Casimir inequalities for the spin-(1, ½, 1) Heisenberg trimerized chain

Each cell n ∈ ℤ has spins aₙ, bₙ and cₙ of lengths 1, ½ and 1 (ħ = 1), and

H = Σₙ [2 (aₙ·bₙ + bₙ·cₙ) − cₙ·aₙ₊₁].

Bound the ground-state energy per cell, e, in exact rationals by adding angular momenta.

Bounds and percentage ranges are rounded outwards (lower ends down, upper ends up), but a fraction's decimal after ≈ is rounded to the nearest. The gap and percentages come from the printed bounds.

Averaged over n, let x = ⟨aₙ·bₙ + bₙ·cₙ⟩/2 and y = ⟨cₙ·aₙ₊₁⟩, so that e = 4x − y. A block here is two groups of spins, with one coupling inside each and one between them. The pairs in a group of total length A add up to [A(A + 1) − Σs(s + 1)]/2, and groups of lengths A ≥ B have a scalar product in [−B(A + 1), AB]. A block's lowest level, averaged over its images under the lattice's symmetries, is a linear inequality on the means, and a linear program combines these.

Single bonds give x ≥ −1 and y ≤ 1, so e ≥ −4 − 1 = −5.

Blocks of three spins:
- b₁·(a₁ + c₁) ≥ −½×(2 + 1), so x ≥ −3/4 (the last optimum had −1).
Then e = 4x − y ≥ −3 − 1 = −4. An optimal point is x = −3/4, y = 1. Such blocks of four, five or six gain nothing in x and y alone.

All two-group blocks of up to six among seven consecutive spins (ordered a₁, b₁, c₁, a₂, …), with 12 unknowns, stay at −4.

From above, take products of blocks in which two groups at full length are coupled to their least total spin. The projection theorem gives the moments, and a bond between blocks has their product. Periods of 1, 2 and 3 cells were searched.
- Single spins, repeated every cell: point a₁, c₁ up and b₁ down. Then x = −1/2 and y = 1, so e ≤ −3.
- Pairs, repeated every two cells: couple a₁ with b₁ to total spin ½, pointing up, so that ⟨a₁·b₁⟩ = −1, ⟨aᶻ₁⟩ = 2/3 and ⟨bᶻ₁⟩ = −1/6; likewise c₂ with b₂, pointing up; point c₁, a₂ up. Then x = (−2×1 − 2×1/6)/4 = −7/12 and y = (1 + 4/9)/2 = 13/18, so e ≤ −55/18 ≈ −3.0556.
- Up to five spins, repeated every cell: couple a₁ + c₁ (spin 2) with b₁ to total spin 3/2, pointing up, so that, for example, ⟨a₁·b₁⟩ = −3/4, ⟨aᶻ₁⟩ = 9/10 and ⟨bᶻ₁⟩ = −3/10. Then x = −3/4 and y = 81/100, so e ≤ −381/100 = −3.81.

Numerically, locally translation-invariant density matrices on 8 spins certify e ≥ −3.85855 (0.6 s for the best cluster tried), and a matrix-product state of bond dimension 16 certifies e ≤ −3.85819 (0.6 s). The gap between the rational bounds −4 and −381/100 is 0.190, about 4.9% of |e| ≈ 3.85819. By the numerical bounds, the rational lower bound's own error is 74 to 75% of that gap.

The matrix-product state has x = −0.741 and y = 0.895 (uncertified). Its excess over −4 is the sum of each inequality's slack times its multiplier:

inequality | slack | multiplier | product
x ≥ −3/4 | 0.009 | 4 | 0.036
y ≤ 1 | 0.105 | 1 | 0.105

These products, from the rounded means, add up to 0.141.